19 strictly correlated electrons in a power-law dot with a Gaussian core

In the continuous plane, 19 electrons have a density ρ that is the sum of a part ∝ exp(−r²), holding 1, and a part ∝ (1 + r²/16)⁻⁴, holding 18. Pairs at distance d repel with w = 1/√(d² + 0.25). V is the least mean repulsion of any plan, a joint distribution of the 19 positions with density ρ.

Bounds on V are rounded outwards (lower ones down, upper ones up), and percentages come from the printed numbers unless stated otherwise.

A first bound uses only ∫r²ρ = 1·1 + 18·8 = 145. As Σ_{i<j} d² = 19Σ|r_i|² − |Σr_i|², the mean d² of the 171 pairs is at most (1/9)·145 ≈ 16.1, and since w is falling and convex in d², V is at least 171 times w at that d²: V ≥ 42.2.

Upper bounds. The mean number N(r) within r is 1, 2, … at r = 0.490, 0.711, 0.894, 1.06, 1.22, 1.38, 1.54, 1.70, 1.87, 2.04, 2.23, 2.43, 2.66, 2.92, 3.23, 3.62, 4.16, 5.09. Cut ρ into 1900 thin annuli of equal weight, deal them into 100 equally likely configurations, optimize each one's angles and rotate it at random. Placing electrons at N(r) = t, 1 + t, 2 + t, … for 0 < t < 1 gives V ≤ 64.797, the zigzag t, 2 − t, 2 + t, 4 − t, 4 + t, … gives 64.728, and annealing the deal gives 64.699 (12 s).

Lower bounds. Suppose w ≥ g = u(r) + u(r′) + Σ_{l≤L} K_l(r, r′) cos lθ at all radii and mutual angles θ, where each kernel K_l is positive semidefinite. Summed over all pairs and self-pairs, its term is a sum of squared multipole moments, which average at least those of ρ (zero for l > 0). So V ≥ 18∫ρu + ½∬ρρK₀ − ½Σ∫ρK_l(r, r). A semidefinite program finds g in 20 radial splines, and interval arithmetic checks it everywhere, lowering it slightly where needed. Gaps to the best plan are relative to its repulsion:
L | unknowns | V ≥ | gap | time | g at r = r′ = 2
0 | 210 | 46.215 | 29% | 5 s | 0.248
1 | 420 | 58.124 | 10% | 12 s | 0.347 + 0.148 cos θ
2 | 630 | 62.197 | 3.9% | 16 s | 0.403 + 0.225 cos θ + 0.070 cos 2θ
3 | 840 | 63.765 | 1.4% | 20 s | 0.437 + 0.274 cos θ + 0.109 cos 2θ + 0.035 cos 3θ
4 | 1050 | 64.365 | 0.52% | 24 s | 0.458 + 0.307 cos θ + 0.135 cos 2θ + 0.056 cos 3θ + 0.018 cos 4θ
6 | 1470 | 64.641 | 0.090% | 42 s | 0.480 + 0.342 cos θ + 0.164 cos 2θ + 0.079 cos 3θ + 0.035 cos 4θ + 0.013 cos 5θ + 0.004 cos 6θ
8 | 1890 | 64.649 | 0.077% | 46 s | 0.483 + 0.348 cos θ + 0.169 cos 2θ + 0.083 cos 3θ + 0.039 cos 4θ + 0.016 cos 5θ + 0.005 cos 6θ + 0.001 cos 7θ
Terms of g under 0.0005 in size are left out.

So 64.649 ≤ V ≤ 64.699. What follows is uncertified. In the best plan, multipole fluctuations account for 2% of the unrounded gap (l = 0), 4% (l = 1), 3% (l = 2), 7% (l = 3), 3% (l = 4), 3% (l = 5) and 3% (l = 6). The rest is any other l, w − g on the plan's pairs, and discretization.

The bound's derivative approximates the Kantorovich potential v = δV/δρ; a trap −v would balance the repulsion. The last three columns are averages over the best plan, for an electron at r and for the count within r:
r | N(r) | ρ | v − v(7.5) | outward force | distance to nearest neighbour | count's variance
0.21 | 0.19 | 1.4 | 8.03 | 0.47 | 0.86 | 0.2
0.38 | 0.61 | 1.3 | 7.92 | 0.81 | 0.88 | 0.2
0.82 | 2.58 | 1.1 | 7.37 | 1.6 | 0.89 | 0.5
1.2 | 4.86 | 0.84 | 6.69 | 1.9 | 0.98 | 0.6
1.5 | 6.77 | 0.67 | 6.08 | 2.1 | 1.1 | 0.3
1.8 | 8.61 | 0.53 | 5.46 | 2.1 | 1.2 | 1.0
2.1 | 10.32 | 0.41 | 4.86 | 2.0 | 1.3 | 0.3
2.5 | 12.30 | 0.29 | 4.10 | 1.8 | 1.4 | 0.8
3 | 14.28 | 0.18 | 3.28 | 1.5 | 1.7 | 0.3
3.8 | 16.39 | 0.082 | 2.24 | 1.1 | 2.3 | 0.5
5.8 | 18.40 | 0.012 | 0.701 | 0.53 | 3.6 | 0.2
7.5 | 18.80 | 0.0026 | 0 | 0.32 | 5.1 | 0.2

How closely the rounded series for g follow w at r = r′ = 2:
θ | w | L = 1 | L = 2 | L = 4 | L = 8
15° | 1.383 | 0.490 | 0.681 | 0.920 | 1.048
30° | 0.870 | 0.475 | 0.633 | 0.782 | 0.830
45° | 0.621 | 0.452 | 0.562 | 0.617 | 0.621
60° | 0.485 | 0.421 | 0.481 | 0.479 | 0.484
75° | 0.402 | 0.385 | 0.401 | 0.390 | 0.402
90° | 0.348 | 0.347 | 0.333 | 0.341 | 0.348
105° | 0.311 | 0.309 | 0.284 | 0.310 | 0.310
120° | 0.286 | 0.273 | 0.256 | 0.284 | 0.285
150° | 0.257 | 0.219 | 0.243 | 0.251 | 0.256
180° | 0.248 | 0.199 | 0.248 | 0.248 | 0.248

Each program's dual is a relaxed pair distribution. In any plan 19 + 2⟨Σ_{i<j} cos lθ⟩ is a mean square, but these distributions need to keep it nonnegative only for l ≤ L:
l | L = 1 | L = 2 | L = 4 | L = 8 | plan
1 | 0.2 | 0.1 | 0.3 | 0.4 | 0.5
2 | −313 | 1.2 | 0.6 | 0.6 | 0.6
3 | 72 | −297 | 4 | 2.7 | 3
4 | 332 | 88 | 1.7 | 6 | 2.9
5 | −64 | 42 | −203 | 1.2 | 3.0
6 | −265 | 288 | 120 | 23 | 18